Sturmian bounds for LiHe₄H¹¹⁺ as a piece of the body-centred cubic lattice

Nuclei 1–6, of charges 2, 2, 1, 3, 2, 2, are fixed at (0,1,0), (1,0,1), (2,1,0), (2,1,2), (3,2,1) and (4,1,0), in units of 0.8/√3. An electron in ℝ³, at distances r₁, …, r₆ from them, has H = −½Δ − 2/r₁ − 2/r₂ − 1/r₃ − 3/r₄ − 2/r₅ − 2/r₆ in atomic units. We enclose its ground energy E.

Bounds are rounded outwards (lower ones down, upper ones up), and the ratios Mv/v up for E's lower bound and down for its upper one. Gaps and percentages of −E come from the printed bounds.

The point group C₂ makes the sites within {1,6} and {2,5} equivalent. The table gives the distances Rᵢⱼ, the potential of the other charges Zⱼ, and ⟨H⟩ (rounded up) in each nucleus's own 1s orbital. Distances, overlaps and matrices are shown rounded, but used unrounded.
site | to 1 | to 2 | to 3 | to 4 | to 5 | to 6 | Σ Zⱼ/Rᵢⱼ | 1s energy
1 | 0 | 0.8 | 0.924 | 1.31 | 1.53 | 1.85 | 8.27 | −9.86
2 | 0.8 | 0 | 0.8 | 0.8 | 1.31 | 1.53 | 10.3 | −11.5
3 | 0.924 | 0.8 | 0 | 0.924 | 0.8 | 0.924 | 12.6 | −8.96
4 | 1.31 | 0.8 | 0.924 | 0 | 0.8 | 1.31 | 9.14 | −13.4
Site 4 gives E ≤ −13.4, and merging all 12 units of charge gives E ≥ −72.

In the inner product of −½Δ + k²/2, k/rᵢ = Σₙ Pᵢₙ/n, where Pᵢₙ projects on the n² Sturmians of shell n about site i (hydrogen orbitals, all with exponent k). So H ≥ −k²/2 exactly when K = Σ ZᵢPᵢₙ/n is at most k (Birman–Schwinger). Past shell N, replacing 1/n by 1/(N+1) raises K and gives a lower bound on E, while replacing it by 0 gives an upper bound. As Σₙ Pᵢₙ = 1, either leaves a finite matrix.

For N = 1, K ≤ 6 + ½Σ ZᵢPᵢ₁, and that sum's nonzero eigenvalues are those of Mᵢⱼ = S(Rᵢⱼ)Zⱼ, with the overlap S(R) = (1+kR)e^(−kR). For a positive v, the top one lies between the least and greatest (Mv)ᵢ/vᵢ (Collatz–Wielandt). At k = 7.6, S(0.8) = 0.016, S(0.924) = 0.0072, S(1.31) = 0.00053 and the rest are under 0.0005. Here are M, with its columns summed over equivalent sites, and a v:
M | 1,6 | 2,5 | 3 | 4 | v | Mv/v
1 | 2.000 | 0.033 | 0.007 | 0.002 | 1 | 2.042
2 | 0.033 | 2.001 | 0.016 | 0.049 | 1 | 2.099
3 | 0.029 | 0.065 | 1 | 0.021 | 1 | 1.115
4 | 0.002 | 0.065 | 0.007 | 3 | 1 | 3.075
So K ≤ 6 + 3.075/2 ≤ 7.6, and E ≥ −28.88.
For the upper bound, K ≥ Σ ZᵢPᵢ₁. At k = 3.6, S(0.8) = 0.218, S(0.924) = 0.156, S(1.31) = 0.052, S(1.53) = 0.026 and S(1.85) = 0.0099. Here are M, with its columns summed over equivalent sites, and a v:
M | 1,6 | 2,5 | 3 | 4 | v | Mv/v
1 | 2.020 | 0.488 | 0.156 | 0.155 | 2 | 3.772
2 | 0.488 | 2.103 | 0.218 | 0.653 | 4 | 3.654
3 | 0.622 | 0.871 | 1 | 0.467 | 3 | 3.664
4 | 0.207 | 0.871 | 0.156 | 3 | 7 | 3.623
So K reaches 3.623 ≥ 3.6, and E ≤ −6.48.

More shells, with k tuned, give these bounds in interval arithmetic. Only functions invariant under C₂ are needed, as the ground state is positive.
N | functions | tail 12/(N+1) | lower | upper | gap/(−E) | time
1 | 4 | 6 | −28.2 | −6.5 | 151% | 20 ms
2 | 16 | 4 | −18.4 | −9.6 | 61% | 10 ms
3 | 44 | 3 | −15.5 | −12.1 | 24% | 20 ms
4 | 92 | 12/5 | −14.8 | −13.5 | 9.0% | 20 ms
6 | 276 | 12/7 | −14.52 | −14.24 | 1.9% | 70 ms
8 | 616 | 4/3 | −14.46 | −14.33 | 0.90% | 0.3 s
12 | 1956 | 12/13 | −14.428 | −14.386 | 0.29% | 4.0 s
From N = 8 to 12 the gap falls like N^−2.8. The upper bound passes site 4's −13.4 by N = 4. An uncertified Ritz calculation in 339 Gaussians gives −14.412.

A cut only misprices the weight beyond it. Here, uncertified, are the N = 12 trial state's weights ⟨Pᵢₙ⟩ in percent, the Gaussians' ⟨1/rᵢ⟩ = −∂E/∂Zᵢ, and the same derivative of the N = 2 lower bound.
site | n=1 | 2 | 3 | 4 | 5 | 6 | n>6 | ⟨1/rᵢ⟩ | at N=2
1 | 1.6 | 7.0 | 20.5 | 31.1 | 22.8 | 7.7 | 9.3 | 0.910 | 1.89
2 | 12.7 | 26.6 | 33.3 | 18.4 | 4.1 | 1.7 | 3.2 | 1.48 | 2.03
3 | 9.8 | 29.6 | 36.2 | 15.3 | 3.1 | 2.0 | 4.0 | 1.44 | 1.94
4 | 51.5 | 30.1 | 13.7 | 3.5 | 0.5 | 0.2 | 0.5 | 2.52 | 5.53
So ⟨−½Δ⟩ ≈ −14.41 + 4×0.910 + 4×1.48 + 1.44 + 3×2.52 ≈ 4.2. Cutting only some sites from 8 shells to 2 drops the lower bound from −14.46 to −16.18 for {1,6} (12% of −E), −15.07 for {2,5} (4.2%), −14.59 for {3} (0.90%) and −14.53 for {4} (0.49%).

Taking one nucleus away, with the others fixed, releases its repulsion less the rise in E:
removed | N | new E | repulsion lost | net energy released
1 | 8 | [−12.739, −12.641] | [16.534, 16.535] | [14.74, 14.89]
2 | 8 | [−11.93, −11.81] | [20.673, 20.674] | [18.05, 18.22]
3 | 10 | [−13.084, −13.007] | [12.577, 12.578] | [11.15, 11.28]
4 | 10 | [−9.569, −9.544] | [27.433, 27.434] | [22.549, 22.617]
Losing nucleus 4 provably releases most among these.